Three-index conditions on a few orbitals: NSiO, (7e, 6o)

The model geometry is linear, with these bond lengths in Å: Si–N 1.65; Si–O 1.52. H is the Coulomb Hamiltonian of 7 electrons in the 6 natural orbitals of a ²B₂ CASSCF/cc-pVTZ solution, with 11 inner orbitals (9 a₁, 1 b₁, 1 b₂) kept full. This finite model is defined by its integrals in double precision, and its lower bounds say nothing about the continuum.

Orbitals (C2v labels; main atomic weights; outer means beyond the valence shells):
1 (b₁): π(Si–N); N 2p 77%, Si 3p 20%
2 (b₁): π(Si–O); O 2p 85%, Si 3p 10%
3 (b₂): π(Si–O); O 2p 80%, Si 3p 18%
4 (b₂): N 2pπ
5 (b₂): π*(Si–N, Si–O); Si 3p 48%, O 2p 14%, non-valence 32%
6 (b₁): partly outer π

The determinant Φ with occupations |222100⟩ and unpaired spins up lies at −418.1887 hartree. E is H's lowest doublet eigenvalue, in millihartree (mEh) from there, and −E will be called the correlation energy. On which orbitals must T1 and T2′ be imposed to mend the DQG lower bound?

Energy bounds are rounded outwards (lower ones down, upper ones up). The gaps and percentages that follow come from the printed numbers.

⟨H⟩ is linear in the one- and two-electron density matrices (the moments), so its minimum under conditions that every state obeys is a lower bound, here certified in interval arithmetic. The minimizing moments are called the optimum. With annihilators a, occupations n = a†a and their total N, ⟨B†B⟩ ≥ 0 for any linear combination B of monomials aa (D), a†a† (Q) or a†a (G). For aaa (T1) or a†aa (T2), the three-electron terms cancel in ⟨B†B + BB†⟩ ≥ 0. T2′ is ⟨B†B + CC†⟩ ≥ 0, where C is of type a†aa and B adds single annihilators to it. With S_z = S = 1/2, the sum rules are ⟨X(N↑ − 4)⟩ = ⟨X(N↓ − 3)⟩ = ⟨XS₊⟩ = 0 for X = 1 or a†a.

Full CI (105 ²B₂ functions) gives a state Ψ with the leading weights |222100⟩ 0.962, |211111⟩ 0.015, |220120⟩ 0.010, |202102⟩ 0.0089, |220210⟩ 0.00088, |211201⟩ 0.00081 and occupations 1.999, 1.964, 1.960, 1.001, 0.039, 0.036. Ψ proves E ≤ −66.060 and is numerically exact, so a lower bound's gap to that is its own slack. DQG gives E ≥ −68.75 in 0.3 s, a gap of 2.69 mEh, or 4.1% of the correlation energy.

Restricted to k orbitals, T1 and T2′ are matrices with one row for each operator, or C(2k,3) + 2k C(2k,2) + 2k rows. The DQG optimum, with (uncertified) occupations 1.978, 1.960, 1.956, 1.024, 0.043, 0.039, violates them by over 10⁻⁵ on 1 of the 15 pairs, 11 of the 20 triples and 15 of the 15 quadruples of orbitals. An eigenvalue is the least value of a condition's mean square over B with coefficients of norm 1. Each line below adds the conditions on one of the most violated sets to DQG, or on all sets of a size at once, as separate matrices.
orbitals | rows | lowest eigenvalue | E ≥ | DQG gap closed
{2,6} | 32 | −0.00052 | −68.74 | 0.4%
{2,5,6} | 116 | −0.0028 | −68.52 | 8.6%
{1,2,6} | 116 | −0.0026 | −68.66 | 3.3%
{3,4,5} | 116 | −0.0026 | −68.70 | 1.9%
{2,3,5,6} | 288 | −0.0044 | −68.15 | 22%
{1,3,5,6} | 288 | −0.0032 | −68.61 | 5.2%
{1,2,5,6} | 288 | −0.0030 | −68.43 | 12%
{2,4,5,6} | 288 | −0.0030 | −68.48 | 10%
all pairs | 480 | – | −68.74 | 0.4%
all triples | 2320 | – | −68.42 | 12%
all quadruples | 4320 | – | −67.981 | 29%

Now grow the best of those quadruples, 2, 3 [π(Si–O)], 5 [π*(Si–N, Si–O)] and 6 [partly outer π], by adding each time the orbital that exposes the lowest eigenvalue. The DQG optimum violates T1 on the set. For B = a₆↓a₃↓a₂↓ (braces are anticommutators), {B†, B} = n₂↓n₃↓n₆↓ + (1−n₂↓)(1−n₃↓)(1−n₆↓) = 1 − n₂↓ − n₃↓ − n₆↓ + n₂↓n₃↓ + n₂↓n₆↓ + n₃↓n₆↓ has the mean 0.0002 in Ψ, but −0.0018 in that optimum.
The DQG optimum violates T2′ on the set. For B = a†₅↑a₆↓a₂↓, {B†, B} = n₂↓(1−n₅↑)n₆↓ + (1−n₂↓)n₅↑(1−n₆↓) = n₅↑ − n₂↓n₅↑ + n₂↓n₆↓ − n₅↑n₆↓ has the mean 0.0005 in Ψ, but −0.0018 in that optimum. With 288 rows on {2,3,5,6} (0.4 s), E ≥ −68.15: 22% of the DQG gap is closed.

Adding orbital 1 or 4 would expose an eigenvalue of −0.0031 or −0.0032, so 4 [N 2pπ] is next. The previous optimum violates T1 on the enlarged set. For B = a₅↓a₄↓a₃↓, {B†, B} = n₃↓n₄↓n₅↓ + (1−n₃↓)(1−n₄↓)(1−n₅↓) = 1 − n₃↓ − n₄↓ − n₅↓ + n₃↓n₄↓ + n₃↓n₅↓ + n₄↓n₅↓ has the mean 0.0004 in Ψ, but −0.0017 in that optimum.
The previous optimum violates T2′ on the enlarged set. For B = a†₄↓a₆↑a₂↑, {B†, B} = n₂↑(1−n₄↓)n₆↑ + (1−n₂↑)n₄↓(1−n₆↑) = n₄↓ − n₂↑n₄↓ + n₂↑n₆↑ − n₄↓n₆↑ has the mean 0.0006 in Ψ, but −0.0007 in that optimum. With 580 rows on {2,3,4,5,6} (1.1 s), E ≥ −67.531: 45% of the DQG gap is closed.

Orbital 1 [π(Si–N)] comes last. The previous optimum violates T1 on the enlarged set. Take B₁ = a₆↓a₄↓a₃↓, B₂ = a₅↓a₄↓a₂↓ and B₃ = a₅↓a₃↓a₁↓.
rounded mean of | Ψ | optimum
{B₁†, B₁} = n₃↓n₄↓n₆↓ + (1−n₃↓)(1−n₄↓)(1−n₆↓) = 1 − n₃↓ − n₄↓ − n₆↓ + n₃↓n₄↓ + n₃↓n₆↓ + n₄↓n₆↓ | 0.0152 | 0.0161
{B₂†, B₂} = n₂↓n₄↓n₅↓ + (1−n₂↓)(1−n₄↓)(1−n₅↓) | 0.0137 | 0.0140
{B₃†, B₃} = n₁↓n₃↓n₅↓ + (1−n₁↓)(1−n₃↓)(1−n₅↓) | 0.0005 | 0.0008
{B₁†, B₂} = [n₄↓ + (1−n₄↓)]a†₃↓a†₆↓a₅↓a₂↓ = a†₃↓a†₆↓a₅↓a₂↓ | 0.0136 | 0.0140
{B₁†, B₃} = −[n₃↓ + (1−n₃↓)]a†₄↓a†₆↓a₅↓a₁↓ = −a†₄↓a†₆↓a₅↓a₁↓ | −0.0002 | −0.0026
{B₂†, B₃} = [n₅↓ + (1−n₅↓)]a†₂↓a†₄↓a₃↓a₁↓ = a†₂↓a†₄↓a₃↓a₁↓ | −0.0001 | −0.0002
For B = B₁ − B₂ + B₃, the last column gives ⟨B†B + BB†⟩ = 0.0161 + 0.0140 + 0.0008 − 2×0.0140 − 2×0.0026 + 2×0.0002 = −0.0019, against 0.0020 in Ψ.
The previous optimum violates T2′ on the enlarged set. Take B₁ = a†₁↓a₆↑a₃↑, B₂ = a†₁↓a₅↑a₂↑ and B₃ = a†₄↓a₆↑a₂↑.
rounded mean of | Ψ | optimum
{B₁†, B₁} = (1−n₁↓)n₃↑n₆↑ + n₁↓(1−n₃↑)(1−n₆↑) = n₁↓ − n₁↓n₃↑ − n₁↓n₆↑ + n₃↑n₆↑ | 0.01587 | 0.01732
{B₂†, B₂} = (1−n₁↓)n₂↑n₅↑ + n₁↓(1−n₂↑)(1−n₅↑) | 0.01427 | 0.01468
{B₃†, B₃} = n₂↑(1−n₄↓)n₆↑ + (1−n₂↑)n₄↓(1−n₆↑) | 0.00060 | 0.00035
{B₁†, B₂} = [(1−n₁↓) + n₁↓]a†₃↑a†₆↑a₅↑a₂↑ = a†₃↑a†₆↑a₅↑a₂↑ | 0.01402 | 0.01458
{B₁†, B₃} = [n₆↑ + (1−n₆↑)]a†₃↑a†₄↓a₂↑a₁↓ = a†₃↑a†₄↓a₂↑a₁↓ | −0.00002 | −0.00015
{B₂†, B₃} = −[n₂↑ + (1−n₂↑)]a†₄↓a†₅↑a₆↑a₁↓ = −a†₄↓a†₅↑a₆↑a₁↓ | −0.00007 | −0.00188
For B = B₁ − B₂ − 2B₃, the last column gives ⟨B†B + BB†⟩ = 0.01732 + 0.01468 + 4×0.00035 − 2×0.01458 + 4×0.00015 − 4×0.00188 = −0.00268, against 0.00430 in Ψ. With 1,024 rows on {1,2,3,4,5,6} (3.3 s), E ≥ −66.447: 86% of the DQG gap is closed, and 0.387 mEh (0.59% of the correlation energy) is left.

Leaving one orbital out loses part of the full gain, from DQG to T1 and T2′ on all orbitals:
orbital | occupation in Ψ | E ≥ | share of the full gain lost
1 [π(Si–N)] | 1.999 | −67.531 | 47%
2 [π(Si–O)] | 1.964 | −68.27 | 79%
3 [π(Si–O)] | 1.960 | −68.14 | 74%
4 [N 2pπ] | 1.001 | −67.658 | 53%
5 [π*(Si–N, Si–O)] | 0.039 | −68.18 | 75%
6 [partly outer π] | 0.036 | −68.36 | 83%

So 5 of the 6 orbitals, with 57% of the rows, bring 53% of what all 6 gain.